A spin-1 Coulomb problem with Rashba coupling

In effective atomic units, H = ½p² + 1.5(S_xp_y − S_yp_x) − 1/r, with spin-1 matrices S. Enclose E, the lowest level with J_z = L_z + S_z = 1, in the 2D continuum.

Bounds are rounded outwards (lower ones down, upper ones up), and each ε up to which W ≥ 0 is proved is rounded down. Gaps and percentages come from the printed numbers.

Without the attraction, H₀ has the lowest band ½p² − √((1.5p_y)² + (1.5p_x)²). Its minimum is at |p| = 1.5, where the energy is E₀ = −1.5²/2 = −1.125.

Absorbing the coupling into a matrix gauge field costs at most (2.25 + 2.25)/2, so the diamagnetic inequality gives E ≥ −2 − 2.25 = −4.25. Giving 0.285p² to the attraction puts its lowest level in this sector, n = 1/2, at −2/0.57. Then the band of H₀ − 0.285p² starts at −1.5²/0.86 = −225/86. Together, E ≥ −6.126. From above, the trial function e^(−λr) with n, m, spin = 1/2, 0, +1 has ⟨H⟩ = 0.5λ² − 2λ, and λ = 2 gives E ≤ −2.

To prove E ≥ ε, show that H − ε has no negative eigenvalue. For a share t of the kinetic energy, write H − ε = [t(p² + λ²)/2 − 1/r] + W. The bracket is diagonal in the Sturmians, which are Coulomb functions with the common exponent λ and ⟨1/r⟩ = 1. Its entries are tλn − 1, with n = radial nodes + |m| + ½, so only the first few are negative. If W ≥ 0, then W ≥ WP(PWP)⁻¹PW for any projector P (Aronszajn), and with P on a few Sturmians that leaves a finite matrix. For one function φ, with w = ⟨s, Wφ⟩ on each Sturmian s, the determinant changes sign, so that one negative eigenvalue is lifted, if ⟨φ, Wφ⟩ + Σw²/(tλn − 1) < 0. Sturmians left out of a table have w = 0.

Take t = 0.48, λ = 2.5 and ε = −3.75. Then the band of H₀ − 0.24p² starts at −1.5²/1.04 = −225/104. That is at least ε + tλ²/2 = −2.25, so W ≥ 0. For the single Sturmian φ with n, m, spin = 1/2, 0, +1,
  Wφ = [0.65/r + 0.625 + 1.5(S_xp_y − S_yp_x)]φ.
The table has each operator's element between s and φ at λ = 1. By scaling, w is their sum with the weights 0.625/2.5 = 0.25 and 1.5, plus 0.65 for s = φ.
s (n, m, spin) | overlap | S_xp_y − S_yp_x | w | tλn − 1 | w²/(tλn − 1)
1/2, 0, +1 | 1/2 | 0 | 0.77500 | −0.4 | −1.5016
3/2, 0, +1 | −1/2 | 0 | −0.12500 | 0.8 | 0.019531
3/2, 1, 0 | 0 | 1/2 | 0.75000 | 0.8 | 0.70313
The last column and ⟨φ, Wφ⟩ = 0.77500 add up to −0.0039 < 0. That lifts the bracket's only negative entry, so E ≥ −3.75.

A mixture φ = Σ c·s does better, at t = 0.41, λ = 2.5 and ε = −3.3. Then the band of H₀ − 0.205p² starts at −1.5²/1.18 = −225/118. That covers ε + tλ²/2 = −2.01875. With ⟨X⟩ for ⟨s, Xφ⟩ at λ = 2.5,
  w = ⟨s, Wφ⟩ = 1.475·n·c + 0.175⟨1⟩ + 1.5⟨S_xp_y − S_yp_x⟩.
s (n, m, spin) | c | ⟨1⟩ | ⟨S_xp_y − S_yp_x⟩ | w | tλn − 1 | w²/(tλn − 1)
1/2, 0, +1 | 20 | 4.000 | −3.500 | 10.20 | −0.4875 | −213.4
3/2, 0, +1 | 0 | −3.600 | 0 | −0.6300 | 0.5375 | 0.74
3/2, 1, 0 | −7 | −4.2000 | 12.949 | 3.201 | 0.5375 | 19.06
5/2, 0, +1 | −1 | −1.000 | 3.500 | 1.388 | 1.5625 | 1.2
5/2, 1, 0 | 0 | 2.425 | 0 | 0.4244 | 1.5625 | 0.12
5/2, 2, −1 | 2 | 2.000 | −8.573 | −5.135 | 1.5625 | 16.88
7/2, 0, +1 | 0 | 0.6000 | 0 | 0.1050 | 2.5875 | 0.0043
7/2, 1, 0 | 0 | 0 | −2.225 | −3.338 | 2.5875 | 4.306
7/2, 2, −1 | 0 | −0.8944 | 0 | −0.1565 | 2.5875 | 0.0095
Here Σ cw = 169.9 and the last column sums to −171.1. Their total is negative, so E ≥ −3.3.

Now P takes all Sturmians with n ≤ N. The upper bound is Rayleigh–Ritz's in the same shells, with its own λ, and both are checked in interval arithmetic.
N | functions | λ | t | lower | upper | gap/binding | seconds, given λ
1/2 | 1 | 2.7 | 0.45 | −3.69 | −2.0 | 0.80 | 0.007
3/2 | 3 | 2.6 | 0.41 | −3.327 | −2.94 | 0.18 | 0.007
5/2 | 6 | 2.6 | 0.404 | −3.2586 | −3.229 | 0.014 | 0.009
9/2 | 12 | 2.6 | 0.403 | −3.25007 | −3.24959 | 2.3e-4 | 0.009
13/2 | 18 | 2.6 | 0.403 | −3.2499370 | −3.2499299 | 3.3e-6 | 0.01
19/2 | 27 | 2.6 | 0.4 | −3.249935075 | −3.249935062 | 6.1e-9 | 0.008
The binding energy obeys 2.124935062 ≤ E₀ − E ≤ 2.124935075, and relative gaps use its lower end. The earlier lower bounds fall short of the best upper one by 47% (diamagnetic inequality), 135% (shared kinetic energy), 24% (one-function projection) and 2.4% (mixture).

Perturbation theory from −2 adds −1.125 (|m| = 1) at second order. Its total, −3.125, is above the best upper bound by 5.9% of the binding energy.

At N = 9/2 and λ = 2.6, a small t leaves more Sturmians with tλn < 1, and a large t makes W ≥ 0 fail sooner:
t | 1/(tλ) | W ≥ 0 is proved up to ε = | lower
0.04 | 9.62 | −1.308 | none found
0.1 | 3.85 | −1.588 | −3.2571
0.2 | 1.92 | −2.083 | −3.2512
0.403 | 0.954 | −3.247 | −3.25007
0.7 | 0.549 | −6.116 | −6.12

The best Ritz function's moments (uncertified), with the first trial's in brackets, are ⟨1/r⟩ ≈ 3.89 (4.00), ⟨r⟩ ≈ 0.512 (0.500), ⟨S_xp_y − S_yp_x⟩ ≈ −1.74 (0) and ⟨S_z⟩ ≈ 0.617 (1.00). The weights of abs(m) = 0, 1 and 2 are 0.6734, 0.2706 and 0.0560.

Other levels, bounded the same way:
sector | level | lower | upper | level − E ≥ | ≤
J_z = 0 | 1 | −3.8306 | −3.8303 | −0.5807 | −0.5803
J_z = 2 | 1 | −1.7499 | −1.7497 | 1.5000 | 1.5003

The sector's lowest level of H + g(S_xp_y − S_yp_x) is concave in g, and its slope is the mean ⟨S_xp_y − S_yp_x⟩. So the chords between lower bounds at ±g and E ≤ −3.249935062 enclose that mean.
g | lower at g | lower at −g | mean ≥ | ≤
0.4 | −4.039372501 | −2.652935300 | −1.98 | −1.49
0.04 | −3.320408937 | −3.181388982 | −1.762 | −1.713
0.005 | −3.258639130 | −3.241261142 | −1.7409 | −1.7347